N-representability conditions beyond T1 and T2: 7 electrons in 6 orbitals of MnH₂F₂²⁻

MnH₂F₂²⁻, tetrahedral at the metal. Its heavy atoms lie in the xz plane. We keep 7 electrons in 6 localized ROHF/def2-SVP orbitals of the doublet, and freeze the other 40. Filled in the mean field: 1 = p(F5), 2 = dxy(Mn), 3 = dz²(Mn). Half filled: 4 = dxz(Mn). Empty: 5 = dx²−y²(Mn), 6 = dyz(Mn).

H = Σ h_pq E_pq + ½ Σ (pq|rs)(E_pq E_rs − δ_qr E_ps), where E_pq = a_p†a_q + b_p†b_q, and a and b annihilate up and down electrons. Our bounds are for this finite model, defined by these rounded integrals, with h_pq = h_qp, (pq|rs) = (qp|rs) = (rs|pq) and all others zero. All energies are in millihartree.
h11 = −2322, h22 = −3676, h33 = −3647, h44 = −3640, h55 = −3535, h66 = −3565, h13 = −3, h14 = 29, h15 = −73, h26 = −12, h34 = −6, h35 = 15, h45 = −13
(11|11) = 849, (11|22) = 270, (11|33) = 267, (11|44) = 276, (11|55) = 285, (11|66) = 267, (22|22) = 848, (22|33) = 770, (22|44) = 779, (22|55) = 781, (22|66) = 769, (33|33) = 836, (33|44) = 782, (33|55) = 740, (33|66) = 789, (44|44) = 841, (44|55) = 763, (44|66) = 765, (55|55) = 790, (55|66) = 735, (66|66) = 818
(13|13) = 1, (14|14) = 2, (15|15) = 6, (23|23) = 36, (24|24) = 33, (25|25) = 19, (26|26) = 32, (34|34) = 28, (35|35) = 35, (36|36) = 19, (45|45) = 27, (46|46) = 31, (56|56) = 33
(11|13) = −4, (11|14) = 20, (11|15) = −41, (11|26) = 6, (11|34) = 3, (11|35) = −5, (11|45) = 6, (22|13) = 8, (22|14) = −10, (22|15) = 25, (22|35) = 8, (33|13) = 9, (33|14) = −10, (33|15) = 23, (33|35) = −2, (44|13) = 8, (44|14) = −11, (44|15) = 23, (44|35) = −20, (55|13) = 7, (55|14) = −10, (55|15) = 24, (55|35) = −3, (66|13) = 9, (66|14) = −9, (66|15) = 22, (66|35) = 7
(12|24) = −1, (12|25) = 1, (13|34) = −1, (13|35) = 2, (14|15) = −1, (14|26) = 1, (14|34) = 1, (14|45) = 2, (15|35) = 1, (15|45) = −1, (16|24) = −1, (16|56) = 1, (23|25) = −5, (23|46) = −16, (24|36) = 4, (24|56) = −15, (25|46) = 5, (26|34) = 12, (26|45) = 11, (34|45) = 10, (36|56) = −4

We want a narrow window on the energy E of the lowest doublet. What should we reach for if even the three-index conditions T1 and T2 aren't enough? The variational 2-RDM (two-electron reduced density matrix) lower bound, or bootstrap, is a semidefinite program. Its unknowns are the one- and two-body moments (expectation values), and it minimizes ⟨H⟩ under conditions that the true state meets. The moments that it finds, the minimizer, need not be those of any state. They can be taken real, and averaged over spin rotations and the changes of orbitals' signs that leave H unchanged. For an open shell, averaging over rotations makes the program smaller but the bound weaker. We start with the sum rules ⟨N⟩ = 7, ⟨E_pq N⟩ = 7⟨E_pq⟩ and ⟨S²⟩ = ¾, and with ⟨O†O⟩ ≥ 0 for every O that removes two electrons (the P condition), adds two (Q) or moves one (G). Once we have added the three-index conditions, we set a target for the gap. At each step we try several further conditions, and keep the cheapest that meets the target, or else the cheapest that gains at least two thirds as much as the best.

For orbital 1, say, n1 = E11, m1 = 2 − n1, q1 = n1 − 1, S1 is its spin, and s1 projects on single occupation. A configuration lists the number of electrons in each orbital. The upper bound comes from a trial state, here the lowest doublet eigenvector, at −11645.338. Its main configurations, with their weights rounded down, are 222100 93.9%, 221110 1.2%, 220120 1.1%, 220102 1.0%, 202120 0.83%, 202102 0.71%. Numbers are computed in floating point unless they are called proved. Proved bounds are rounded outwards. Unproved energies and gains can be off by 1 in their last digit, as we round them so that they add up. Working uses the printed numbers, an expectation value given without working uses the unrounded moments, and a 0 may be a small number rounded.

P, Q and G give −11664.878, which leaves a gap of 19.540. We show a few of the moments, rounded, in units of 10⁻³. We mostly pick ones that differ a lot from the trial state's, or that a test below depends on.
moment | meaning | trial state | minimizer
m2 | holes in dxy(Mn) | 45 | 264
n6 | electrons in dyz(Mn) | 49 | 275
m2m3 | holes in dxy(Mn) times holes in dz²(Mn) | 16 | 438
m2n5 | holes in dxy(Mn) times electrons in dx²−y²(Mn) | 48 | 489
m2q4 | holes in dxy(Mn) times excess electrons in dxz(Mn) | 2 | −7
E42² | a pair from dxy(Mn) to dxz(Mn) | 0 | −121
E53² | a pair from dz²(Mn) to dx²−y²(Mn) | −213 | −521
Against the trial state, the minimizer changes the terms of H that move no electrons by +21.13. Among the others, it saves most on moving a pair from dz²(Mn) to dx²−y²(Mn) (−10.79), then a pair from dxy(Mn) to dyz(Mn) (−5.77), then an electron from dz²(Mn) to dx²−y²(Mn) (−4.98).

Erdahl's T1 condition is ⟨O†O + OO†⟩ ≥ 0 for any sum O of products of three annihilators. The three-body terms cancel. T2 is like T1, but for products of a creator followed by two annihilators. The negative eigenvalues of the whole T1 matrix, over spin orbitals, add up to −1779 in those units, with most weight on products of the orbitals 346 (10%), 245 (9%), 255 (7%) and 336 (7%). Those of T2 add up to −7931, led by 5†36 (7%), 3†25 (7%), 6†25 (5%) and 2†36 (5%).

To find the numbered tests, we scan thousands of simple inequalities at the minimizer, and pick a few that it breaks, favouring short ones with a large estimated gain.

(1) An orbital that is empty or doubly occupied acts as a spin ½ (Anderson's pseudospin), which adding a pair flips. W = ¼[(n2 − 1)(n4 − 1) − (E24² + E42²)] is a product of the pseudospins of dxy(Mn) and dxz(Mn). It is ¼ or −¾ if neither is singly occupied, and otherwise 0. So W ≤ ¼(1 − s4).
⟨¼(1 − s4) − W⟩ = ⟨¼ − ¼ q4 − ¼ s4 + ¼ m2q4 + ½ E42²⟩ = 250 − ¼(−13) − ¼(884) + ¼(−7) + ½(−121) = −30, which is impossible. The trial state gives 1.8.

(2) This tests the amplitude for moving a pair from dz²(Mn) to dx²−y²(Mn) with the T2 operators u = E32a5, v = E52a3 and w = E53a2, writing (u,v) for ⟨u†v + vu†⟩.
(u,u) = ⟨m2 − ½ m2m3 − ½ m2n5 + ½ m3n5 − 2 S2·S3⟩ = −16, which is already impossible
(v,v) = ⟨2 − m2 − m3 − n5 + ½ m2m3 + ½ m2n5 + ½ m3n5 − 2 S2·S5⟩ = 1895
(w,w) = ⟨2 − m2 − m3 − n5 + ½ m2m3 + ½ m2n5 + ½ m3n5 − 2 S3·S5⟩ = 1916
(u,v) = ⟨−½ E53²⟩ = 260
(u,w) = ⟨−½ E53²⟩ = 260
(v,w) = ⟨−1 + ½ m2 + ½ m3 + ½ n5 − ¼ m2m3 − ¼ m2n5 − ¼ m3n5 − S2·S3 + S2·S5 + S3·S5⟩ = −970
For O = 4u − v − w, (O,O) = 16(−16) + 1895 + 1916 − 8(260) − 8(260) + 2(−970) = −2545, which is impossible. The trial state gives 944.

T2′ extends T2 by letting each of its two squares add its own single annihilators, on any of the same orbitals, to O.
Adding all of T1, which costs 2695, leaves 4.274. Adding all of T2′ as well, which costs 30201, leaves 1.584.

Step 1. Together they give −11646.922, which leaves a gap of 1.584. We set a target of 0.07. The unit is now 10⁻⁴.
moment | meaning | trial state | minimizer
m2 | holes in dxy(Mn) | 446 | 689
n6 | electrons in dyz(Mn) | 493 | 713
s4 | dxz(Mn) singly occupied | 9928 | 9691
E53 | an electron from dz²(Mn) to dx²−y²(Mn) | 183 | 161
E62² | a pair from dxy(Mn) to dyz(Mn) | −1814 | −2116
Against the trial state, the minimizer changes the terms of H that move no electrons by +2.58. Among the others, it saves most on moving a pair from dxy(Mn) to dyz(Mn) (−0.97), then an electron from dz²(Mn) to dx²−y²(Mn) (−0.67), then two electrons from dxy(Mn) and dxz(Mn) to dz²(Mn) and dyz(Mn) (−0.40).

We can ask that a few orbitals have a positive reduced density matrix, with only the electron numbers and spins that the other orbitals can complete. Its higher moments are new unknowns, shared with any other condition on those orbitals. Three-positivity is ⟨O†O⟩ ≥ 0 for every O with terms of degree one and three, with the three-body moments as new unknowns.
A condition's cost is its number of Lagrange multipliers: one for an equation or inequality, and r(r + 1)/2 for each spin block with r rows, which makes 2034 for P, Q and G. Its least eigenvalue is that of its matrix at the current minimizer, in the moments' units, with a row for each distinct product of operators. Its gain is the rise in the bound when we add it and solve again. A density matrix has a row for each allowed state. Higher moments are chosen to make the least eigenvalue as large as possible, even where kept conditions share them.
To search for good orbitals for a type and size of condition, we find its least eigenvalue on up to 20 sets, and try those where it is lowest.
condition | cost | least eigenvalue | gain
density matrix of {1,3,5} | 104 | 0 | 0.000
density matrix of {2,3,4,5} | 846 | −0.55 | 0.158
density matrix of {2,3,5,6} | 846 | −0.77 | 0.176
density matrix of {3,4,5,6} | 846 | −0.71 | 0.166
density matrices of all triples | 2080 | −0.97 | 0.012
three-positivity on {2,3,5,6} | 5732 | −4.6 | 0.018
three-positivity on {1,2,3,5,6} | 21330 | −5.1 | 0.024
three-positivity on {2,3,4,5,6} | 21330 | −33 | 1.423
We keep three-positivity on {2,3,4,5,6}, and the gap falls to 0.161.

Step 2. The unit is now 10⁻⁵.
moment | meaning | trial state | minimizer
n6 | electrons in dyz(Mn) | 4927 | 5307
s4 | dxz(Mn) singly occupied | 99281 | 99059
S4·S6 | spin correlation of dxz(Mn) and dyz(Mn) | 0 | −56
E53² | a pair from dz²(Mn) to dx²−y²(Mn) | −21272 | −21638
E32E64 | electrons from dxy(Mn) to dz²(Mn) and from dxz(Mn) to dyz(Mn) | −308 | −97

The Brillouin conditions are ⟨[H, E_pq]⟩ = 0, which holds in any eigenstate.
condition | cost | least eigenvalue | gain
Brillouin conditions | 15 | – | 0.007
density matrix of {1,3,5} | 104 | −0.01 | 0.000
density matrix of {1,2,3,5} | 846 | −0.02 | 0.002
density matrix of {1,3,4,5} | 846 | −0.03 | 0.003
density matrix of {1,3,5,6} | 846 | −0.02 | 0.006
density matrix of {2,3,5,6} | 846 | 0.25 | 0.025
three-positivity on {1,3,4,5} | 5732 | −1.2 | 0.001
three-positivity on {1,2,3,4,5} | 21330 | −1.5 | 0.003
three-positivity on {1,3,4,5,6} | 21330 | −1.7 | 0.003
We keep the density matrix of {2,3,5,6}, and the gap falls to 0.136.

In one more step we solve with 8 conditions, but the one that we would keep narrows the gap by only 6%. We stop without it.

These two additions cost 22176, and fall short of the target. Leaving out each addition in turn would lose 1.272 and 0.025. With our additions but without T2′, the gap would be 0.183. For the member of the multiplet with Sz = S, which S₊ annihilates, instead of the average over rotations, P, Q, G, T1 and T2′ alone would leave 0.783.

For the conditions that we kept, the Lagrange multipliers write H as a constant plus terms with nonnegative expectation values (a sum-of-squares certificate, too long to print). Rounding them and the trial state, checking in exact arithmetic and rounding the result outwards proves −11645.475 ≤ E ≤ −11645.338.
Evaluating the certificate in the trial state shows where the remaining gap is, rounded so as to add up: 0.002 in Q, 0.012 in all of T2′, 0.118 in three-positivity on {2,3,4,5,6} and 0.004 in the density matrix of {2,3,5,6}. The other conditions have under 0.001 each.